Four electrons on a ring with a barrier

Four electrons (ħ = m = 1) move in the continuum on a ring of circumference 10, with −5 ≤ x ≤ 5, in the potential v(x) = 2χ[−0.5, 0.5], where χ is 1 on its interval and 0 elsewhere. They have the softened Coulomb repulsion w(r) = 1/√(r² + 0.25) along the chord r = (10/π)|sin(πΔx/10)|. E is the lowest singlet without flux. What does a flux Φ of half a quantum do?

Bounds, including those on w and one-electron levels, are rounded outwards (lower ones down, upper ones up). Gaps come from the printed numbers.

The lowest one-electron levels are:
Φ | orbital | free wavenumber | energy to first order in v | certified at least
0 | 1 | 0 | 0 + 0.200 | 0.046
0 | 2, 3 | ±(1/5)π | 0.197 + 0.200 ± 0.187 | 0.207, 0.413
0 | 4, 5 | ±(2/5)π | 0.790 + 0.200 ± 0.151 | 0.826, 1.126
½ | 1, 2 | ±(1/10)π | 0.049 + 0.200 ± 0.197 | 0.051, 0.184
½ | 3, 4 | ±(3/10)π | 0.444 + 0.200 ± 0.172 | 0.465, 0.728
Dropping w gives E ≥ 2 × 0.046 + 2 × 0.207 = 0.506, and w ≥ w(10/π) ≥ 0.310 for each of six pairs raises that to 2.366.

A preliminary trial state gives E ≤ 3.77. Bazley's inequality w ≥ P[P(w + c)⁻¹P]⁻¹P − c holds for any projection P and shift c > 0. If P keeps the orbital products with energy under the cutoff 3.77 + 6c, all others stay at or above 3.77, and a finite matrix gives the bound. Projected singly, the pairs in the orbitals (1,1,2,2), even or odd under exchange, would trade means for harmonic means:
pair | number | ⟨w⟩ | 1/⟨1/(w + 0.2)⟩ − 0.2
(1,1) even | 1 | 0.761 | 0.582
(1,2) odd | 3 | 0.654 − 0.259 ≈ 0.395 | 0.375
(1,2) even | 1 | 0.654 + 0.259 ≈ 0.913 | 0.715
(2,2) even | 1 | 0.723 | 0.525
First order is about 0.506 + 0.761 + 3 × 0.395 + 0.913 + 0.723 ≈ 4.088. The cutoff 4.97 keeps 197 singlets and gives 3.730. The best trial state's main configurations in the first eight orbitals have these uncertified weights.
orbitals | energy | in that matrix's lowest state | in the best trial state
(1,1,2,2) | 2 × 0.046 + 2 × 0.207 = 0.506 | 0.7369 | 0.7235
(1,1,3,3) | 2 × 0.046 + 2 × 0.413 = 0.918 | 0.0523 | 0.0549
(1,2,2,3) | 0.046 + 2 × 0.207 + 0.413 = 0.873 | 0.0547 | 0.0539
(1,2,3,4) | 0.046 + 0.207 + 0.413 + 0.826 = 1.492 | 0.0392 | 0.0421
(1,1,2,4) | 2 × 0.046 + 0.207 + 0.826 = 1.125 | 0.0312 | 0.0316
(2,2,3,3) | 2 × 0.207 + 2 × 0.413 = 1.240 | 0.0213 | 0.0211
(1,2,2,5) | 0.046 + 2 × 0.207 + 1.126 = 1.586 | 0.0104 | 0.0110
all others | – | 0.0540 | 0.0619

Rayleigh–Ritz gives upper bounds, and gaps are relative to w's effect, 3.24.
c | cutoff | states | lower | upper | gap | time
0.2 | 4.97 | 197 | 3.730 | 3.751 | 0.65% | 80 ms
0.7 | 7.97 | 549 | 3.7413 | 3.7469 | 0.17% | 0.23 s
1.5 | 12.77 | 1510 | 3.7446 | 3.7462 | 0.049% | 1.6 s
At the fixed cutoff 7.97, c = 0.035 gives 3.7377, c = 0.35 gives 3.7399, c = 0.7 gives 3.7413 and c = 0.77 gives only the omitted states' 7.97 − 6 × 0.77 = 3.35. Altogether 3.7446 ≤ E ≤ 3.7462.

The same method encloses the other states.
state | bound without w | main orbitals and weight | lower | upper | minus E
lowest triplet at Φ = 0 | 0.712 | (1,1,2,3), 81% | 3.8060 | 3.8089 | [0.0598, 0.0643]
lowest quintet at Φ = 0 | 1.492 | (1,2,3,4), 97% | 4.18638 | 4.18686 | [0.44018, 0.44226]
lowest singlet at Φ = ½ | 0.470 | (1,1,2,2), 76% | 3.6924 | 3.6939 | [−0.0538, −0.0507]
lowest triplet at Φ = ½ | 0.751 | (1,1,2,3), 79% | 3.8544 | 3.8573 | [0.1082, 0.1127]
lowest quintet at Φ = ½ | 1.428 | (1,2,3,4), 98% | 4.12736 | 4.12786 | [0.38116, 0.38326]
The flux lowers the ground state by between 0.0507 and 0.0538. The ground state is a singlet at both fluxes.

Other repulsions give:
w | ground state at Φ = 0 | at Φ = ½ | shift
0.1/√(r² + 0.25) | singlet [0.85984, 0.86026] | singlet [0.82257, 0.82300] | [−0.03769, −0.03684]
0.25/√(r² + 0.25) | singlet [1.3733, 1.3749] | singlet [1.3318, 1.3332] | [−0.0431, −0.0401]
0.5/√(r² + 0.25) | singlet [2.1950, 2.1981] | singlet [2.1478, 2.1509] | [−0.0503, −0.0441]
1.5/√(r² + 0.25) | singlet [5.1998, 5.2051] | singlet [5.1474, 5.1527] | [−0.0577, −0.0471]